Order of two Bloch levels at Γ in a hexagonal lattice with plane group p6mm

A particle in the infinite continuum has H = −∇² + V, with

V = 0.2 C₁ − 0.2 C₂ + 0.1 C₃ + 0.1 C₄
C₁ = cos x + cos y + cos(x − y)
C₂ = cos(2x − y) + cos(x − 2y) + cos(x + y)
C₃ = cos 2x + cos 2y + cos(2x − 2y)
C₄ = cos(3x − 2y) + cos(3x − y) + cos(2x − 3y) + cos(2x + y) + cos(x − 3y) + cos(x + 2y)

The coordinates are the phases bᵢ·r of the cell's reciprocal basis, so ∇² = ∂x² + ∂x∂y + ∂y², with energies in units of ħ²b₁²/2m. Reciprocal vectors G = (h, j) have integer entries, and |G|² = h² + hj + j².

At Bloch vector k = (0, 0), sector A is even under (x, y) → (−x + y, y), and odd under (−x, −x + y). Sector B is odd under (−x + y, y) and (x − y, −y). Bound their lowest levels, E_A and E_B, and Δ = E_B − E_A.

Bounds and percentage ranges are rounded outwards (lower limits down, upper ones up). Percentages, and bounds on Δ for this V, come from the printed numbers.

Term by term V ≥ −(0.2×3 + 0.2×3 + 0.1×3 + 0.1×6) = −2.1, and subdividing the cell proves V ≥ v = −1.36.

Sector A has symmetrized waves of kinetic energy 1, 4, 7, …, of which eight are needed.

function | kinetic energy t | mean square
f₁ = sin x − sin y − sin(x − y) | 1 | 3/2
f₂ = sin 2x − sin 2y − sin(2x − 2y) | 4 | 3/2
f₃ = sin(3x − 2y) − sin(3x − y) + sin(2x − 3y) − sin(2x + y) − sin(x − 3y) + sin(x + 2y) | 7 | 3
f₄ = sin 3x − sin 3y − sin(3x − 3y) | 9 | 3/2
f₅ = sin(4x − 3y) − sin(4x − y) + sin(3x − 4y) − sin(3x + y) − sin(x − 4y) + sin(x + 3y) | 13 | 3
f₆ = sin 4x − sin 4y − sin(4x − 4y) | 16 | 3/2
f₇ = sin(5x − 3y) − sin(5x − 2y) + sin(3x − 5y) − sin(3x + 2y) − sin(2x − 5y) + sin(2x + 3y) | 19 | 3
f₈ = sin(5x − 4y) − sin(5x − y) + sin(4x − 5y) − sin(4x + y) − sin(x − 5y) + sin(x + 4y) | 21 | 3

C₁f₁ = −f₁ + (1/2) f₂
C₂f₁ = f₁ − f₂ − (1/2) f₃
C₃f₁ = −(1/2) f₁ + (1/2) f₃ + (1/2) f₄
C₄f₁ = f₂ + (1/2) f₃ − f₄ − (1/2) f₅
Vf₁ = −0.45 f₁ + 0.4 f₂ + 0.2 f₃ − 0.05 f₄ − 0.05 f₅
C₁f₂ = (1/2) f₁ − (1/2) f₃ + (1/2) f₄
C₂f₂ = −f₁ + (1/2) f₃ − (1/2) f₅
C₃f₂ = −f₂ + (1/2) f₆
C₄f₂ = f₁ − f₄ + (1/2) f₅ − (1/2) f₇ − (1/2) f₈
Vf₂ = 0.4 f₁ − 0.1 f₂ − 0.2 f₃ + 0.15 f₅ + 0.05 f₆ − 0.05 f₇ − 0.05 f₈

So f₁ has energy θ = 1 − 0.45 = 0.55, and squared couplings (after normalization) w₂ = 0.4² = 0.16, w₃ = 0.2²×2 = 0.08, w₄ = 0.05² = 0.0025 and w₅ = 0.05²×2 = 0.005. Orthogonal to f₁ and f₂, H ≥ t + v ≥ 7 − 1.36 = 5.64. So E = 0.4825 is a lower bound if the Schur complement of H − E on f₁ and f₂ is nonnegative. Each other function lowers that by at most the product of its couplings over t + v − E, which leaves 3/2 × [[a, b], [b, c]], with
a = 0.0675 − 0.08/5.1575 − 0.0025/7.1575 − 0.005/11.1575 ≥ 0.05119
c = 3.4175 − 0.08/5.1575 − 0.045/11.1575 − 0.0025/14.1575 − 0.005/17.1575 − 0.005/19.1575 ≥ 3.39722
|b| = |0.4 + 0.08/5.1575 + 0.015/11.1575| ≤ 0.41686
As a > 0 and ac ≥ b², E_A ≥ 0.4825. From above, f₁ + u f₂ has energy (0.55 + 0.8 u + 3.9 u²)/(1 + u²), and u = −0.12 gives E_A ≤ 0.5030.

Sector B starts at t = 1, 3, 4, …, of which 16 are needed.

function | t | mean square
g₁ = cos x − cos(x − y) | 1 | 1
g₂ = cos(x − 2y) − cos(x + y) | 3 | 1
g₃ = cos 2x − cos(2x − 2y) | 4 | 1
g₄ = cos(3x − 2y) − cos(3x − y) | 7 | 1
g₅ = cos(2x − 3y) − cos(2x + y) | 7 | 1
g₆ = cos(x − 3y) − cos(x + 2y) | 7 | 1
g₇ = cos 3x − cos(3x − 3y) | 9 | 1
g₈ = cos(2x − 4y) − cos(2x + 2y) | 12 | 1
g₉ = cos(4x − 3y) − cos(4x − y) | 13 | 1
g₁₀ = cos(3x − 4y) − cos(3x + y) | 13 | 1
g₁₁ = cos(x − 4y) − cos(x + 3y) | 13 | 1
g₁₂ = cos 4x − cos(4x − 4y) | 16 | 1
g₁₃ = cos(5x − 3y) − cos(5x − 2y) | 19 | 1
g₁₄ = cos(3x − 5y) − cos(3x + 2y) | 19 | 1
g₁₅ = cos(5x − 4y) − cos(5x − y) | 21 | 1
g₁₆ = cos(4x − 5y) − cos(4x + y) | 21 | 1

C₁g₁ = −(1/2) g₁ − (1/2) g₂ + (1/2) g₃
C₂g₁ = −(1/2) g₁ − (1/2) g₃ − (1/2) g₄ − (1/2) g₅
C₃g₁ = (1/2) g₁ + g₂ + (1/2) g₄ − (1/2) g₆ + (1/2) g₇
C₄g₁ = −(1/2) g₂ − (1/2) g₃ + (1/2) g₅ + (1/2) g₆ − (1/2) g₇ − (1/2) g₈ − (1/2) g₉ − (1/2) g₁₀
Vg₁ = 0.05 g₁ − 0.05 g₂ + 0.15 g₃ + 0.15 g₄ + 0.15 g₅ − 0.05 g₈ − 0.05 g₉ − 0.05 g₁₀
C₁g₃ = (1/2) g₁ − (1/2) g₂ − (1/2) g₄ − (1/2) g₅ + (1/2) g₇
C₂g₃ = −(1/2) g₁ + (1/2) g₄ − (1/2) g₆ − (1/2) g₉ − (1/2) g₁₀
C₃g₃ = −(1/2) g₃ − (1/2) g₈ + (1/2) g₁₂
C₄g₃ = −(1/2) g₁ + g₂ − (1/2) g₇ + (1/2) g₉ − (1/2) g₁₁ − (1/2) g₁₃ − (1/2) g₁₄ − (1/2) g₁₅ − (1/2) g₁₆
Vg₃ = 0.15 g₁ − 0.05 g₃ − 0.2 g₄ − 0.1 g₅ + 0.1 g₆ + 0.05 g₇ − 0.05 g₈ + 0.15 g₉ + 0.1 g₁₀ − 0.05 g₁₁ + 0.05 g₁₂ − 0.05 g₁₃ − 0.05 g₁₄ − 0.05 g₁₅ − 0.05 g₁₆

Here θ = 1 + 0.05 = 1.05, and w₂ = 0.05² = 0.0025, w₃ = 0.15² = 0.0225, w₄ = 0.15² = 0.0225, w₅ = 0.15² = 0.0225, w₈ = 0.05² = 0.0025, w₉ = 0.05² = 0.0025 and w₁₀ = 0.05² = 0.0025. Keeping g₁ and g₃, with E = 1.0265 below 3 − 1.36:
a = 0.0235 − 0.0025/0.6135 − 0.045/4.6135 − 0.0025/9.6135 − 0.005/10.6135 ≥ 0.00893
c = 2.9235 − 0.06/4.6135 − 0.0025/6.6135 − 0.0025/9.6135 − 0.035/10.6135 − 0.0025/13.6135 − 0.005/16.6135 − 0.005/18.6135 ≥ 2.9058
|b| = |0.15 + 0.045/4.6135 − 0.0025/9.6135 + 0.0125/10.6135| ≤ 0.16068
As a > 0 and ac ≥ b², E_B ≥ 1.0265. From above, g₁ + u g₃ has energy (1.05 + 0.3 u + 3.95 u²)/(1 + u²), and u = −0.052 gives E_B ≤ 1.0423.

So far 0.5235 ≤ Δ ≤ 0.5598, which already puts A lower. Now let P project on a sector's n functions of least kinetic energy, listed above or not. Ritz's upper bound ignores the rest. Schur's lower bound keeps the couplings to them, but lowers V to −1.36 among them. Aronszajn's lowers W = V + 1.36 ≥ 0 to WP(PWP)⁻¹PW, and also bounds the second level, which Temple's inequality needs.

sector | n | Ritz (upper) | Schur | Aronszajn | Temple | (upper − best lower)/splitting | time
A | 1 | 0.550 | 0.460 | 0.468 | 0.443 | 15% | 3 ms
A | 3 | 0.4870 | 0.4856 | 0.4856 | 0.4827 | 0.26% | 3 ms
A | 7 | 0.4857446 | 0.4857396 | 0.4857396 | 0.4857139 | 0.00092% | 3 ms
B | 1 | 1.050 | 1.021 | 1.022 | 0.919 | 5.1% | 3 ms
B | 3 | 1.042 | 1.029 | 1.029 | 1.012 | 2.4% | 3 ms
B | 7 | 1.0324 | 1.0313 | 1.0313 | 1.0272 | 0.20% | 3 ms
B | 18 | 1.0314434 | 1.0314422 | 1.0314422 | 1.0314302 | 0.00022% | 4 ms

Hence 0.5456976 ≤ Δ ≤ 0.5457038, and A is lower. Among all the levels at this k (uncertified), E_A is band 2 and E_B is shared by bands 3 and 4.

First-order perturbation theory gives Δ = 0.5. Second order gives 0.55 − 0.16/3 − 0.08/6 − 0.0025/8 − 0.005/12 ≈ 0.482604 for A, which is provably too low, by 0.57% to 0.58% of |Δ|. For B it gives 1.05 − 0.0025/2 − 0.0225/3 − 0.045/6 − 0.0025/11 − 0.005/12 ≈ 1.033106, which is provably too high, by about 0.30% of |Δ|.

With λV in place of V, the two unrounded second-order sums predict Δ ≈ 0.5 λ + 0.050502 λ².

λ | predicted | certified Δ
−1 | −0.449 | [−0.447, −0.446]
0.25 | 0.128 | [0.128, 0.129]
0.5 | 0.263 | [0.262, 0.263]
1 | 0.551 | [0.545, 0.546]
2 | 1.20 | [1.16, 1.17]
4 | 2.81 | [2.45, 2.46]